Six particles with a nuclear force without exchange: the lowest level of each permutation symmetry

Six particles of equal mass move in the three-dimensional continuum at zero total momentum, with H = Σpᵢ²/2m + Σv(rᵢⱼ) over 15 pairs and v(r) = 145 exp(−(r/0.82)²) − 83 exp(−(r/1.6)²). Units are MeV and fm, with ħ²/m = 41.47. Functions of their positions are sorted by Young diagrams, from the symmetric [6] to the antisymmetric [1,1,1,1,1,1]. Bound the bottom E of the spectrum for each diagram with at most four columns (as spin and isospin require of nucleons). Which orderings follow?

Bounds are rounded outwards (lower ones down, upper ones up). Gaps come from the printed numbers.

Pairs. At zero total momentum H is the sum over pairs of ap² + v with a = 82.94/6 (Hall–Post), so an even pair is above that operator's lowest even level, and an odd pair above its lowest odd one (0 if there is none). These are at least −8.788 and 0. On average, even pairs outnumber odd ones by the diagram's content, Σ(column − row).
Stars. H is also half the sum, over each choice of a central particle, of the others moving independently around it in ap² + v with a = 41.47/5 (Lévy-Leblond). They must fill its levels as if each column of the diagram were one kind of fermion. Let Fₙ be the sum of the lowest n states; labels such as 1p count the levels within a partial wave. A column of length n then contributes [(6 − n)Fₙ + nFₙ₋₁]/2. The lowest states are at or above −12.780 (1s), −5.349 (1p ×3) and 0 (the continuum).
diagram | content | even, odd pairs | pairs: E ≥
[4,2] | 5 | 10, 5 | −87.9
[4,1,1] | 3 | 9, 6 | −79.1
[3,3] | 3 | 9, 6 | −79.1
[3,2,1] | 0 | 7.5, 7.5 | −66.0
[3,1,1,1] | −3 | 6, 9 | −52.8
[2,2,2] | −3 | 6, 9 | −52.8
[2,2,1,1] | −5 | 5, 10 | −44.0
[2,1,1,1,1] | −9 | 3, 12 | −26.4
[1,1,1,1,1,1] | −15 | 0, 15 | 0
Stars beat pairs for none of these; for [1,1,1,1,1,1] they give 3 F₅ ≥ −86.5.

Upper bounds come from one determinant for each column, a product that has exactly that symmetry because the columns fill nested sets of oscillator orbitals, the lowest being exp(−r²/2s), filled in the order x, y, z, xx, xy, xz, yy, …. With Q quanta, their internal kinetic energy is 41.47(Q + 7.5)/2s, and their potential energy is a sum of Talmi integrals Iₖ, the means of v in the densities r²ᵏ exp(−r²/2s). The gap to the best lower bound is relative to the size of the lower bound. Where no s binds, separated particles give 0.
diagram | Q | ⟨V⟩ | s | E ≤ | gap
[4,2] | 2 | (39/4)I₀ + (9/2)I₁ + (3/4)I₂ | 1.52 | −58.9 | 33%
[4,1,1] | 2 | 9I₀ + 6I₁ | 1.47 | −59.0 | 25%
[3,3] | 3 | (33/4)I₀ + (9/2)I₁ + (9/4)I₂ | 1.65 | −31.5 | 60%
[3,2,1] | 3 | 7I₀ + 7I₁ + I₂ | 1.54 | −31.0 | 53%
[3,1,1,1] | 3 | 6I₀ + 9I₁ | 1.46 | −31.0 | 41%
[2,2,2] | 4 | 5I₀ + 8I₁ + 2I₂ | 1.66 | −3.4 | 94%
[2,2,1,1] | 4 | (17/4)I₀ + (19/2)I₁ + (5/4)I₂ | 1.57 | −3.1 | 93%
[2,1,1,1,1] | 5 | (23/8)I₀ + (95/8)I₁ − (19/8)I₂ + (21/8)I₃ | – | 0 | –
[1,1,1,1,1,1] | 7 | (29/2)I₁ − 5I₂ + (11/2)I₃ | – | 0 | –

What follows. The bounds order 18 of the 36 pairs of diagrams, through chains of these steps: [4,2] and [4,1,1] are below [3,1,1,1], [2,2,2] and [2,2,1,1]; [3,3], [3,2,1] and [3,1,1,1] are below [2,1,1,1,1] and [1,1,1,1,1,1]; [2,2,2] and [2,2,1,1] are below [1,1,1,1,1,1].